Ground-state energy of a 13:1 mixture of point ions with Z = 1 and 8 in 3 dimensions

Classical point ions of the species P and Q, with charges Z = 1 and 8, fill space in the proportions 13:1. The pair energy is Z_i Z_j/r. A rigid background of charge density −1 neutralizes them, so a formula unit takes the volume 21. Bound E₀, the infimum of the energy per formula unit P₁₃Q over all periodic arrangements, with any cell.

Bounds are rounded outwards (lower ones down, upper ones up). Gaps and other differences come from the printed bounds.

Spread each charge over a ball of radius a. That can only lower the repulsions, and the smeared system's field energy is nonnegative. Undoing the self-energy and the change in the background's attraction leaves −3Z²/(5a) − 2πZa²/5 per particle (Onsager, Lieb and Narnhofer). With one radius for all, the best volume is ΣZ²/ΣZ = 77/21, so a = 0.9566 and E₀ ≥ −72.45 (bounds use the unrounded a). It's better to let each cover just the background that it neutralizes, which gives −0.9Z²/a:
species | a | bound per particle | number
P | 0.62035 | −1.4508 | 13
Q | 1.2407 | −46.4254 | 1
The sum is E₀ ≥ −65.286.

Neutral crystals can coexist as thick slabs, and their energies add. The table gives Ewald energies per particle. It has the pure crystals and the best compounds tried (overall or for this composition), whose free parameters are tuned within a range.
formula | structure type | if unmixed | change | value, at most
P | bcc | – | – | −1.444230
Q | bcc | – | – | −46.215384
PQ | rock salt | −23.829807 | −0.054 | −23.883912
PQ | NiAs (c/a = 1.63) | −23.829807 | −0.052 | −23.882122
P₂Q | AlB₂ (c/a = 0.98) | −16.367948 | −0.040 | −16.407937
P₆Q | CaB₆ | −7.840109 | −0.0090 | −7.849081
P₁₃Q | NaZn₁₃ | −4.642170 | −0.0039 | −4.646030
The lowest combination with the right composition is 11 P + P₂Q, with E ≤ −65.110. Here P₂Q is P6/mmm with a = 2.272 and c/a = 0.984, Q at (0, 0, 0), P at (1/3, 2/3, 1/2). This state is 0.176 above the better smearing bound. Overlaps account (from unrounded values) for 13.2% (P–P), 3.3% (P–Q) and 11.1% (Q–Q), and field energy for the rest.

More generally, replace each pair energy by a smooth h_ij(r) that is no larger. If the matrix of Fourier transforms ĥ_ij(k) is positive semidefinite, the sum of h over all pairs and self-pairs is a sum of squares over k, so keeping k = 0 alone gives E₀ ≥ [Σ n_i n_j ∫(h_ij − v_ij)/21 − Σ n_i h_ii(0)]/2, where n = 13, 1 and v_ij is the true pair energy. A semidefinite program takes h_ij as a Gaussian-smoothed pair energy plus a polynomial in r² times a Gaussian, and interval arithmetic verifies it. Its dual is the relaxed optimum, a set of neighbour shells (uncertified, and counted only above 0.02 neighbours) that no crystal need have. The uniform balls aren't among these functions, which is why a low degree can do worse. The table has the nearest shell of each kind of pair. Gaps are relative to the size of the upper bound.
method | P around P | Q around P | Q around Q | lower bound | gap | seconds (per Gaussian width)
one radius | – | – | – | −72.45 | 11% | –
own radii | – | – | – | −65.286 | 0.27% | –
degree 3 | 17.9 at 1.21 | – | – | −65.920 | 1.2% | 0.1
degree 7 | 8.63 at 1.13 | 2.81 at 1.76 | 0.23 at 2.39 | −65.255 | 0.22% | 0.2
degree 15 | 8.9 at 1.14 | 2.5 at 1.74 | 0.44 at 2.35 | −65.221 | 0.17% | 0.4
degree 25 | 8.83 at 1.13 | 2.53 at 1.74 | 0.25 at 2.35 | −65.220 | 0.17% | 0.9
So −65.220 ≤ E₀ ≤ −65.110. For comparison, P has 8 P around P at 1.09; P₂Q has 3 P around P at 1.31, 6 Q around P at 1.72 and 2 Q around Q at 2.24.

Do the species mix? For one species with Z = 1 at density 1, the same method proves an energy ε of at least −1.44811 per particle. By scaling, a fully separated state, whatever its crystals, has E ≥ Σ n Z^(5/3) ε ≥ −65.165, and the pure crystals above give E ≤ −64.990. No trial state here is below −65.165, so the bounds only show that mixing saves at most 0.23 per formula unit.